Lower bounds from spin-reflection positivity for a C₁₂H₁₂ hydrocarbon with one octagon in the Hubbard model

The molecule is C₁₂H₁₂, with the SMILES C=CC=C1C=CC=CC=CC1=C. Its 12 carbons, numbered in that order, have one π orbital each, and the 12 bonds are 1–2–…–12 and 4–11. The Hamiltonian is H = −Σ tᵢⱼhᵢⱼ + U Σ nᵢ↑nᵢ↓, where hᵢⱼ = Σσ (c†ᵢσ cⱼσ + h.c.) hops along a bond. The hopping tᵢⱼ is 0.9 on 2–3, 4–5, 4–11, 6–7, 8–9 and 10–11, and 1.1 on the other bonds, with U = 8.

E(M) is the lowest energy of this finite lattice model with 12 π electrons and Sᶻ = M, that is, with total spin at least M. We certify these energies and the spin gap.

Bounds are rounded outwards (lower ones down, upper ones up), unless marked ≈. Differences and percentages come from the printed numbers, and errors marked < are rounded up.

Atoms 1, 3, 5, 7, 9 and 11 form one sublattice, against six in the other, and we start from half the difference, M = 0. Exchange particles and holes for the down spins, with a sign on one sublattice. A state becomes a 924×924 matrix W, indexed by the occupations a of six up electrons and b of six down holes. H acts as L(W) = TW + WT + D∘W, where T is the spinless hopping, ∘ multiplies entries, and D(a, b) = 48 − 8a·b. The cross term is minus a Gram matrix.

Replacing a Hermitian W by |W| can't raise that term and changes no other, so some lowest state has W₀ ⪰ 0 (Lieb). If W ≻ 0 and L(W) ⪰ eW, then E(0) tr(W₀W) = tr(W₀L(W)) ≥ e tr(W₀W). This matrix form of Barta's bound needs only 924×924 factorizations for 853,776 amplitudes. The Hückel levels are ±2.1666, ±1.6977, ±1.5418, ±1.2849, ±0.5856 and ±0.4151. W = 1 has L(W) = 2T, so the lowest six give e ≈ 2×(−7.6917) = −15.3834. The best determinant found gives −2.97917 and a converged Lanczos vector −4.15632. Errors below are measured from the latter, as shares of the correlation energy between the two, 1.17715.

The matrix exp(−βT) is a projected spin-density-wave state, and multiplying its entries by exp(−gD), a Gutzwiller factor, keeps it positive. With tr W² = 1 and δ = 10⁻⁷ added to the diagonal, the largest e and the Rayleigh quotient bracket E(0) (a dash is below −100):

β | g = 0 | g = 0.05 | g = 0.1 | g = 0.2 | g = 0.3
0.1 | [−10.1, −2.0] | [−11.7, −1.5] | [−12.8, −1.0] | [−15, −0.5] | [−15, −0.2]
0.2 | [−6.1, −3.0] | [−8.6, −2.5] | [−10.5, −1.9] | [−13.0, −0.9] | [−15, −0.4]
0.3 | [−15, −3.15] | [−6.1, −3.15] | [−8.5, −2.6] | [−12.0, −1.4] | [−13.8, −0.6]
0.5 | [−57, −1.5] | [−13.3, −3.28] | [−5.6, −3.37] | [−10.1, −2.1] | [−12.8, −1.0]
1 | [–, 3.6] | [−43, −1.2] | [−12.4, −3.39] | [−7.9, −3.17] | [−11.2, −1.7]
2 | [–, 7.5] | [−70, 1.4] | [−25, −2.2] | [−10.8, −3.52] | [−10.9, −2.1]

The best lower bound here, at β = 0.5 and g = 0.1, errs by 123%, and the best upper bound, at β = 2 and g = 0.2, by 54%. Lanczos vectors grown from W = 1 needn't be positive, so δ is tuned for their lower bounds.

steps | least eigenvalue of W | δ | E(0) ≥ | error | E(0) ≤ | error
4 | −0.005 | 0.03 | −6.43 | 193% | −3.281 | 74%
8 | −0.01 | 0.03 | −8.07 | 332% | −3.827 | 28%
12 | −0.01 | 0.1 | −10.42 | 532% | −4.035 | 10%
16 | −0.006 | 0.03 | −10.84 | 568% | −4.131 | 2.2%
24 | −7×10⁻⁴ | 0.003 | −9.84 | 483% | −4.15571 | 0.052%
32 | −2×10⁻⁴ | 0.001 | −7.84 | 313% | −4.15630 | 0.0017%
48 | 2×10⁻⁷ | 3×10⁻⁶ | −4.72 | 48% | −4.15632 | <0.0009%

After 130 Lanczos steps, W's eigenvalues begin 0.402, 0.308, 0.246, 0.232 and 0.215. With δ = 10⁻¹⁰ it proves −4.15634 ≤ E(0) ≤ −4.15632, in 13 s. Other sectors go the same way.

M | size of W | free electrons | E(M) ≥ | E(M) ≤ | E(M) − E(M − 1)
0 | 924 | −15.3834 | −4.1564 | −4.1563 | –
1 | 792 | −14.5532 | −3.8685 | −3.8684 | [0.2878, 0.2880]
2 | 495 | −13.3820 | −3.4299 | −3.4298 | [0.4385, 0.4387]
3 | 220 | −10.8122 | −2.7596 | −2.7595 | [0.6702, 0.6704]
4 | 66 | −7.7286 | −1.9849 | −1.9848 | [0.7746, 0.7748]
5 | 12 | −4.3332 | −1.0788 | −1.0787 | [0.9060, 0.9062]
6 | 1 | 0.0000 | 0.0000 | 0.0000 | [1.0787, 1.0788]

So the ground state is a singlet, and the lowest state of higher spin is 0.2878 to 0.2880 above it, against 0.8302 for free electrons.